Searching for the best lower bound from a fixed number of operators: two N–O π bonds of NO⁺ at 1.05 Å

NO⁺, with its nuclei 1.05 Å apart along z. We keep 4 electrons in 4 localized RHF/cc-pVDZ orbitals, and freeze the other 10. Filled in the mean field: 1 = πx(N–O), 2 = πy(N–O). Empty: 3 = πx*(N–O), 4 = πy*(N–O).

Let a_p and b_p remove an up and a down electron from orbital p, and E_pq = a_p†a_q + b_p†b_q. Then H = Σ h_pq E_pq + ½ Σ (pq|rs) (E_pq E_rs − δ_qr E_ps) is defined by these rounded integrals, with h_pq = h_qp and (pq|rs) = (qp|rs) = (rs|pq). Any others are set to zero. That can drop small repulsion integrals, apart from their mean field, which we add to h. With that and the rounding, this H is only a model of the active space. Energies are in millihartree.
h11 = −3027, h22 = −3027, h33 = −2413, h44 = −2413, h13 = 184, h24 = 184
(11|11) = 667, (11|22) = 613, (11|33) = 612, (11|44) = 569, (22|22) = 667, (22|33) = 569, (22|44) = 612, (33|33) = 643, (33|44) = 592, (44|44) = 643
(12|12) = 27, (13|13) = 181, (14|14) = 17, (23|23) = 17, (24|24) = 181, (34|34) = 26
(11|13) = −70, (11|24) = −60, (22|13) = −60, (22|24) = −70, (33|13) = 30, (33|24) = 22, (44|13) = 22, (44|24) = 30
(12|14) = −5, (12|23) = −5, (12|34) = 21, (13|24) = 146, (14|23) = 17, (14|34) = 4, (23|34) = 4

E₀ is the lowest energy of this finite-basis H for N↑ = 2 up and N↓ = 2 down electrons. Write u_p = a_p†a_p and d_p = b_p†b_p for the occupations. ⟨H⟩ is linear in the moments, the expectation values of normal-ordered products, which make up the reduced density matrices (RDMs). As H is real, we can take the state to be real, so that a product and its adjoint have the same moment. We also average every state over exchanging up and down, so that ⟨d1⟩ = ⟨u1⟩ and so on. Minimizing ⟨H⟩ over all values of the moments that meet a chosen set of necessary conditions is a semidefinite program, and gives a lower bound (the variational 2-RDM method, or bootstrap).

The N-representability conditions that we impose are:
- Sum rules: ⟨(N↑ − 2)X⟩ = ⟨(N↓ − 2)X⟩ = 0, where X is 1, a_p†a_q or b_p†b_q.
- Box bounds: a product of occupations has a moment between 0 and 1, and any other moment is within ±0.5.
- ⟨A†A⟩ ≥ 0 for each single operator A that is a product of one or two creators or annihilators.
- The square O†O has ⟨O†O⟩ ≥ 0 for every real combination O of the operators in a chosen basis, so that their moment matrix ⟨A†B⟩ is positive semidefinite. It has a block for each way of changing N↑ and N↓, up to exchanging them: a†a (with b†b and 1), a†b, aa, ba, a†a†, a†b†, a and a†. Complete blocks give the P (pair), Q (hole pair) and G (particle–hole) conditions.

This H is small enough to diagonalize, so we do that first. To make a trial state, we take the main kets of the exact lowest state, and optimize and round their amplitudes. This trial state, which we don't normalize, gives an upper bound. In its kets, pq creates the singlet pair a_p†b_q† + a_q†b_p†, and pp creates a_p†b_p†.
ψ = 200|11 22⟩ − 27|11 44⟩ − 27|22 33⟩ − 13|13 24⟩ + 7|33 44⟩ + 5|12 34⟩ + 4|11 24⟩ + 4|13 22⟩ − 3|11 33⟩ + 3|13 44⟩ − 3|22 44⟩ + 3|24 33⟩
Its energy is U ≈ −8469.194, and its correlation energy, counted from its first ket, is 93. The orbitals hold 1.94, 1.94, 0.06 and 0.06 electrons. By the gap we mean U minus the lower bound, and by a gain or loss a rise or fall of the lower bound. We also solve with complete blocks beforehand, and use that bound and E₀ to judge our progress and decide when to stop.

We start with the operators that come nearest to annihilating ψ, those whose ⟨A†A⟩ in ψ is under 0.2 times its average over all states with this number and spin:
Block a†a: all but the constant, u1, u2, a3†a1, a3†a2, a4†a1, a4†a2, d1, d2, b3†b1, b3†b2, b4†b1 and b4†b2
Block a†b: all but a3†b1, a3†b2, a4†b1 and a4†b2
Block aa: all but a2a1
Block ba: all but b1a1, b2a1, b1a2 and b2a2
Block a†a†: all but a3†a4†
Block a†b†: all but a3†b3†, a3†b4†, a4†b3† and a4†b4†
Block a: a3, a4
Block a†: a1†, a2†
The bound is then −9360.

We may add 7 operators, and want the smallest gap. We first choose them greedily. At each step we look for single operators or small groups that would rule out the current minimizer, and shortlist them, mainly by cheap estimates that use ψ. We try each candidate by solving again, and keep the one that raises the bound most per operator. Those that we show or work through are picked afterwards: the winner, and a sample that favours large gains and violations. Choices are made before rounding, and ties or very near ties are broken arbitrarily. Gains, losses and computed bounds follow from the rounded gaps, so a very small gain or loss shows as zero. Moments, matrix entries, weights and other diagnostics are each rounded from unrounded values, so they can disagree in the last digits, or show as zero when small. Numbers are computed in floating point unless they are called proved. Proved bounds are rounded outwards, and the windows between them come from the printed numbers, as do percentages. By the minimizer we mean the optimal moments, taken near their analytic centre if they aren't unique.

In tables, O combines the new operators, and perhaps some already in the basis, so that its square has a negative average at the minimizer.

Steps 1 and 2, showing only what we keep:
step | gap | add | O | ⟨O†O⟩ | in ψ | gain
1 | 891 | a3†a1 | a2†a4 − u3 + 0.7 a3†a1 | −0.91 | 0.44 | 497
2 | 394 | a4†a2 | a1†a3 + b1†b3 + 0.8 a4†a2 | −0.85 | 0.47 | 263

The dual solution is a certificate: it writes ⟨H⟩ as the bound plus nonnegative terms, such as weighted squares. A term's slack is its value in ψ, so the slacks add up to the gap and show where the bound, or ψ, falls short. In a tight certificate, an operator's square can therefore have a large weight only if the operator nearly annihilates ψ. A certificate's split into squares isn't unique, so squares that we quote in different places can come from different splits.

Step 3. The gap is 131.0. We try 30 candidates, and show 8.
Slack in each block or other part of the certificate, leaving out any that rounds to zero: box bounds 66, single operators 1, a†a 57, a†b 4, ba 1, a†b† 2.
The off-diagonal moments that lower the minimizer's energy most, relative to ψ, are ⟨a1†a2†a4a3⟩ = −0.21 (−0.06 in ψ; coefficient 516 in ⟨H⟩, counting every term with this moment), ⟨a1†b1†b3a3⟩ = −0.23 (−0.13 in ψ; coefficient 362 in ⟨H⟩), ⟨a2†b2†b4a4⟩ = −0.23 (−0.13 in ψ; coefficient 362 in ⟨H⟩) and ⟨a1†b2†b3a4⟩ = −0.5 (−0.02 in ψ; coefficient 68 in ⟨H⟩).
add | O | ⟨O†O⟩ | in ψ | gain
a3†a2 | b1†b4 + b2†b3 + 0.8 a3†a2 | −1.0 | 0.56 | 43.0
a3†a2, a4†a1 | b1†b4 + 0.4 a3†a2 + 0.4 a4†a1 | −0.48 | 0.28 | 61.1
a4†a1 | b1†b4 + b2†b3 + 0.8 a4†a1 | −1.0 | 0.56 | 43.0
b4†b1 | a1†a4 + a2†a3 + 0.8 b4†b1 | −1.0 | 0.56 | 43.0
a4†b1 | a1†b4 − 0.5 a4†b1 | −0.28 | 0.23 | 15.2
b1a2 | b4a3 + 0.5 b1a2 | −0.27 | 0.22 | 27.3
a3†b3† | a2†b2† + 0.5 a3†b3† | −0.26 | 0.24 | 19.5
a3†b4† | a2†b1† + 0.5 a3†b4† | −0.27 | 0.22 | 27.1
We keep a3†a2, which moves an electron from πy(N–O) to πx*(N–O).

Step 4. The gap is 88.0. We try 22 candidates.
Off the diagonal, the energy is lowered most by ⟨a1†a2†a4a3⟩ = −0.20 (−0.06 in ψ; coefficient 516 in ⟨H⟩), ⟨a1†b1†b3a3⟩ = −0.23 (−0.13 in ψ; coefficient 362 in ⟨H⟩), ⟨a2†b2†b4a4⟩ = −0.23 (−0.13 in ψ; coefficient 362 in ⟨H⟩) and ⟨a1†b1†b4a4⟩ = −0.5 (−0.01 in ψ; coefficient 34 in ⟨H⟩).
As a check, we then solve for each operator not yet in block a†a, with these gains: the constant → 3.3; u1 → 3.2; u2 → 3.3; a4†a1 → 18.1; d1 → 3.2; d2 → 3.3; b3†b1 → 36.9; b3†b2 → 8.2; b4†b1 → 19.2; b4†b2 → 37.5.
And for each not yet in block a†b: a3†b1 → 8.4; a3†b2 → 0.1; a4†b1 → 15.7; a4†b2 → 8.4.
And for each not yet in block ba: b1a1 → 22.4; b2a1 → 4.3; b1a2 → 4.3; b2a2 → 7.9.
And for each not yet in block a†b†: a3†b3† → 7.9; a3†b4† → 3.8; a4†b3† → 3.8; a4†b4† → 21.1.
The best of these is also the best of our candidates. We keep b4†b2, which moves an electron from πy(N–O) to πy*(N–O).

Step 5. The gap is 50.5. We try 21 candidates, and show 6.
Terms with most slack, taking at most one from each block: 34(0.5 + ⟨a1†b1†b4a4⟩) has 17; the square of b1†b3 + 0.57 b2†b4 + 0.47 a2†a4 + 0.36 d3 + … with weight 665 has 16.
Off the diagonal, the energy is lowered most by ⟨d2a2†a4⟩ = 0.12 (0.01 in ψ; coefficient −280 in ⟨H⟩), ⟨d1a1†a3⟩ = 0.12 (0.01 in ψ; coefficient −280 in ⟨H⟩), ⟨d1a2†a4⟩ = 0.13 (0.01 in ψ; coefficient −240 in ⟨H⟩) and ⟨d2a1†a3⟩ = 0.11 (0.01 in ψ; coefficient −240 in ⟨H⟩).
The minimizer has ⟨a2†b2†b4a4⟩ = −0.156 (−0.130 in ψ; coefficient 362 in ⟨H⟩), ⟨u4d4⟩ = 0.014 (0.019 in ψ) and ⟨u2d2⟩ = 0.92. For O = b4a4 + 0.2 b2a2,
⟨O†O⟩ = ⟨u4d4⟩ + 0.04⟨u2d2⟩ + 0.4⟨a2†b2†b4a4⟩ = 0.0140 + 0.0368 − 0.0624 = −0.0116, against 0.0049 in ψ.
Adding b2a2 gains 1.6.
Other candidates:
add | O | ⟨O†O⟩ | in ψ | gain
b4†b1 | a1†a4 + 0.4 b4†b1 | −0.24 | 0.15 | 17.3
a3†b1 | a1†b3 + 0.6 a2†b4 − 0.4 a4†b4 − 0.2 a3†b1 | −0.011 | 0.014 | 0.3
a4†b1 | a1†b4 − 0.4 a4†b1 | −0.24 | 0.15 | 16.5
b1a1 | b4a4 + 0.4 b1a1 | −0.24 | 0.16 | 17.4
a4†b4† | a1†b1† + 0.4 a4†b4† | −0.24 | 0.16 | 17.0
We keep b1a1, which takes a pair from πx(N–O). To see why b3a3 and b1a1 go together, note that b3a3|22 33⟩ = b1a1|11 22⟩. These kets have amplitudes −27 and 200 in ψ, so they cancel in b3a3 + 0.14 b1a1. Its square averages to 0.0011 in ψ, against 0.019 for b3a3 alone. The new certificate has b1a1 in the square of b4a4 + 0.94 b3a3 + 0.39 b4a2 + 0.18 b1a1 + …, with weight 96, and its cross terms with b1a1 supply all of the coefficient 34 of ⟨a1†b1†b4a4⟩ in ⟨H⟩.

If a square averages to −v at the minimizer, forcing it up to zero should raise the bound by about kv²/2, where k is its stiffness. A new operator often gains more than that, since it allows other squares too. One extra solve gives the stiffness of every square: 1/k = gᵀ(∇²Φ)⁻¹g, where g is the gradient of that average with respect to the independent moments, and Φ = −μ Σ log det is the interior-point solver's barrier, summed over the blocks and scalar inequalities, at the central path's point with μ = gap/200. These estimates can be a poor guide, so we leave them out at steps where box bounds account for much of the gap, and out of a step's table, or its set of worked examples, if that has an estimate far above the gap.

Step 6. The gap is 33.1. We try 24 candidates, and show 7.
Terms with most slack: the square of b1†b3 + 0.6 b2†b4 + 0.47 a2†a4 + 0.42 d3 + … with weight 632 has 17.
Off the diagonal, the energy is lowered most by ⟨d2a2†a4⟩ = 0.12 (0.01 in ψ; coefficient −280 in ⟨H⟩), ⟨d1a1†a3⟩ = 0.11 (0.01 in ψ; coefficient −280 in ⟨H⟩) and ⟨d1a2†a4⟩ = 0.12 (0.01 in ψ; coefficient −240 in ⟨H⟩).
The minimizer has ⟨u1a2†a4⟩ = 0.11 (0.01 in ψ; coefficient −220 in ⟨H⟩) and ⟨a1†b2†b4a3⟩ = −0.13 (−0.09 in ψ; coefficient 584 in ⟨H⟩). For A = b2†b4, B = a4†a2, C = d1 and D = a3†a1,
⟨A†A⟩ = ⟨u4⟩ − ⟨u2u4⟩ = 0.047
⟨A†B⟩ = ⟨a2†b2†b4a4⟩ = −0.156, ⟨B†B⟩ = ⟨u2⟩ − ⟨u2u4⟩ = 0.95
⟨A†C⟩ = ⟨u1a2†a4⟩ = 0.114, ⟨B†C⟩ = ⟨d1a2†a4⟩ = 0.12, ⟨C†C⟩ = ⟨u1⟩ = 0.95
⟨A†D⟩ = ⟨a1†b2†b4a3⟩ = −0.128, ⟨B†D⟩ = −⟨a1†a4†a3a2⟩ = 0.03, ⟨C†D⟩ = ⟨d1a1†a3⟩ = 0.11, ⟨D†D⟩ = ⟨u1⟩ − ⟨u1u3⟩ = 0.95
So O = A + 0.2B − 0.2C + 0.15D has ⟨O†O⟩ = −0.016, against 0.046 in ψ.
Adding d1 would give the enlarged matrix the lowest eigenvalue −0.068, whose eigenvector's square has stiffness 1700, which suggests a gain of 3.9. It gains 8.7.
Other candidates:
add | lowest eigenvector of the enlarged matrix | eigenvalue −v | eigenvector's square in ψ | k | kv²/2 | gain
u1 | 0.6 b1†b3 + 0.5 b2†b4 + 0.4 a2†a4 − 0.2 u1 + … | −0.062 | 0.064 | 2100 | 4.0 | 8.9
u2 | 0.5 b1†b3 + 0.4 b2†b4 + 0.4 a2†a4 − 0.2 u2 + … | −0.060 | 0.061 | 2200 | 4.0 | 8.5
a3†b1 | 0.7 a2†b4 + 0.5 a1†b3 − 0.4 a4†b4 − 0.1 a3†b1 + … | −0.0018 | 0.013 | 16000 | <0.1 | 0.1
b2a2 | 0.8 b4a4 + 0.4 b3a3 + 0.2 b2a2 − 0.2 b4a2 + … | −0.019 | 0.013 | 7000 | 1.3 | 1.9
a3†b3† | 0.8 a2†b2† + 0.5 a1†b1† − 0.2 a2†b4† + 0.1 a3†b3† + … | −0.0031 | 0.012 | 13000 | 0.1 | 0.1
a3†b4†, a4†b3† | 0.7 a1†b2† + 0.7 a2†b1† + 0.2 a3†b4† + 0.2 a4†b3† + … | −0.023 | 0.020 | 3000 | 0.8 | 1.2
We keep u1, which counts the up electrons in πx(N–O).

Step 7. The gap is 24.23. We try 19 candidates.
Off the diagonal, the energy is lowered most by ⟨a1†a2†a4a3⟩ = −0.10 (−0.06 in ψ; coefficient 516 in ⟨H⟩), ⟨a1†b2†b4a3⟩ = −0.105 (−0.087 in ψ; coefficient 584 in ⟨H⟩) and ⟨a2†b2†b4a4⟩ = −0.152 (−0.130 in ψ; coefficient 362 in ⟨H⟩).
As a check, we then solve for each operator not yet in block a†a, with these gains: the constant → 0.44; u2 → 0.44; a4†a1 → 2.87; d1 → 0.11; d2 → 1.48; b3†b1 → 10.22; b3†b2 → 2.26; b4†b1 → 2.12.
And for each not yet in block a†b: a3†b1 → 0.43; a3†b2 → 0.71; a4†b1 → 1.40; a4†b2 → 1.26.
And for each not yet in block ba: b2a1 → 0.83; b1a2 → 0.83; b2a2 → 2.64.
And for each not yet in block a†b†: a3†b3† → 0.85; a3†b4† → 0.06; a4†b3† → 0.06; a4†b4† → 2.64.
The best of these is also the best of our candidates. We keep b3†b1, which moves an electron from πx(N–O) to πx*(N–O). Note that a1†a3|22 33⟩ = b3†b1|11 22⟩. These kets have amplitudes −27 and 200 in ψ, so they cancel in a1†a3 + 0.14 b3†b1. Its square averages to 0.013 in ψ, against 0.031 for a1†a3 alone. The new certificate has b3†b1 in the square of a2†a4 + 0.68 a1†a3 + 0.4 b1†b3 + 0.2 b3†b1 + …, with weight 641, and its cross terms with b3†b1 supply 250 of the coefficient 584 of ⟨a1†b2†b4a3⟩ in ⟨H⟩.

With 7 operators added, the bound is −8483.20 and the gap is 14.01.

Later choices can make earlier ones redundant, so we next try swaps. We take out each of the added operators in turn, try up to 20 likely others in its place, and list the best of them. For up to seven rounds we make the best swap, unless it gains very little. After the first round, a table may show only the best swap and a random sample of the others.

Swap 1. The gap is 14.01.
Terms with most slack: the square of b1†b4 + 0.5 b2†b3 − 0.39 b4†b3 − 0.31 b2†b1 + … with weight 306 has 4.0; the square of b3a3 + 0.66 b4a4 + 0.24 b1a1 + 0.07 b4a2 + … with weight 109 has 2.0.
Off the diagonal, the energy is lowered most by ⟨a2†b2†b4a4⟩ = −0.158 (−0.130 in ψ; coefficient 362 in ⟨H⟩), ⟨a1†a2†a4a3⟩ = −0.079 (−0.063 in ψ; coefficient 516 in ⟨H⟩) and ⟨a1†b1†b3a3⟩ = −0.147 (−0.130 in ψ; coefficient 362 in ⟨H⟩).
take out | gap without it | put in | gap then
u1 | 28.74 | d1 | 14.01
a3†a1 | 24.38 | a4†a1 | 21.42
a3†a2 | 59.5 | b3†b2 | 14.01
a4†a2 | 23.93 | a4†a1 | 20.67
b3†b1 | 24.23 | a4†a1 | 21.36
b4†b2 | 24.15 | a4†a1 | 20.84
b1a1 | 31.2 | a4†a1 | 13.48
Without b1a1, the minimizer has ⟨a1†b1†b4a4⟩ = −0.5 (−0.01 in ψ; coefficient 34 in ⟨H⟩), ⟨u1⟩ = 0.96, ⟨u4⟩ = 0.04 and ⟨u1u4⟩ = 0.03. For O = b1†b4 + 0.4 a4†a1,
⟨O†O⟩ = [⟨u4⟩ − ⟨u1u4⟩] + 0.16[⟨u1⟩ − ⟨u1u4⟩] + 0.8⟨a1†b1†b4a4⟩ = 0.01 + 0.15 − 0.40 = −0.24, against 0.15 in ψ.
We swap b1a1 for a4†a1.

Swap 2. The gap is 13.48.
take out | gap without it | put in | gap then
u1 | 28.64 | u2 | 13.48
a3†a1 | 22.78 | a4†b4† | 20.67
a3†a2 | 31.2 | a3†b3† | 14.03
a4†a1 | 31.2 | a4†b4† | 13.93
a4†a2 | 22.76 | b1a1 | 20.67
b3†b1 | 22.72 | a4†b4† | 20.65
b4†b2 | 22.89 | b1a1 | 20.84
These swaps would gain very little, if anything, so we stop.

A greedy search favours the blocks that it has already opened. So for each block that lacks more than 4 operators at the start, we also try filling it first, and using the others only once it stops gaining. In both stages we undo any last steps that gain little per operator. These are the operators picked, with the gap after each:
Block a†a first: a3†a1 → 394; a4†a2 → 131.0; a3†a2 → 88.0; b4†b2 → 50.5; a4†a1 → 33.2; u1 → 22.72; b3†b1 → 13.48.
We also try a beam search, with a tighter shortlist. It extends each basis by only its most promising candidates, and keeps the best four such bases of each size, counting those with equal gaps as one. It picks these, with the gap after each: a3†a1 → 394; a4†a2 → 131.0; a3†a2 → 88.0; b3†b1 → 51.1; a4†a1 → 33.2; u2 → 22.72; b4†b2 → 13.48.

We can also work downwards, by completing blocks and then repeatedly dropping the new operators that the certificate needs least, until few enough are left:
blocks completed | new operators | gap with them all | left after pruning | gap
a†a | 13 | 10.39 | 1, a3†a1, a3†a2, a4†a2, b3†b2, b4†b1, b4†b2 | 21.15
all | 31 | 3.35 | 1, a4†a2, b3†b1, b4†b2, a3†b1, a3†b3†, a4†b4† | 24.72

The best choice that we kept is u1, a3†a1, a3†a2, a4†a1, a4†a2, b3†b1 and b4†b2, with a gap of 13.48 against the greedy 14.01. It has 6 operators in common with the greedy choice.

Completing every block, which gives all of P, Q and G, would leave a gap of 3.35. Adding the T1 and T2 conditions as well, ⟨O†O + OO†⟩ ≥ 0 for every cubic O, would leave 1.099.

The sum-of-squares certificate for the conditions that we chose, rounded to rational numbers and verified in exact arithmetic, proves E₀ ≥ −8482.68. These are some of its main squares:
weight | operator | slack
710 | a2†a4 + 0.47 b1†b3 + 0.43 a1†a3 + 0.23 b4†b2 + … | 3.4
298 | b1†b3 + 0.16 a3†a1 − 0.11 b2†b4 + 0.09 u3 + … | 0.7
210 | a1†a3 − 0.47 b2†b4 + 0.13 b3†b1 + 0.09 d3 + … | 0.5
168 | b1†b4 + 0.97 b2†b3 + 0.1 a3†a2 + 0.1 a4†a1 + … | 3.2
91 | a1†a2 + a3†a4 + 0.73 a4†a3 + 0.73 a2†a1 + … | 0.5
35 | a4†b3 + 0.98 a2†b1 − 0.21 a3†b4 − 0.21 a1†b2 + … | 0.4
Note that a2†a4|11 44⟩ = b4†b2|11 22⟩. These kets have amplitudes −27 and 200 in ψ, so they cancel in a2†a4 + 0.14 b4†b2. Its square averages to 0.013 in ψ, against 0.031 for a2†a4 alone.
Note that b1†b3|22 33⟩ = a3†a1|11 22⟩. These kets have amplitudes −27 and 200 in ψ, so they cancel in b1†b3 + 0.14 a3†a1. Its square averages to 0.013 in ψ, against 0.031 for b1†b3 alone.
Since a1†a3 puts an electron into the nearly full πx(N–O), it nearly annihilates ψ, and its square averages to only 0.031 there.

With the trial state, we have proved −8482.68 ≤ E₀ ≤ −8469.19, a window of 13.49, or 15% of ψ's correlation energy. Our earlier diagonalization gave E₀ ≈ −8469.23, so the lower bound is off by 13.45 and the upper by 0.04.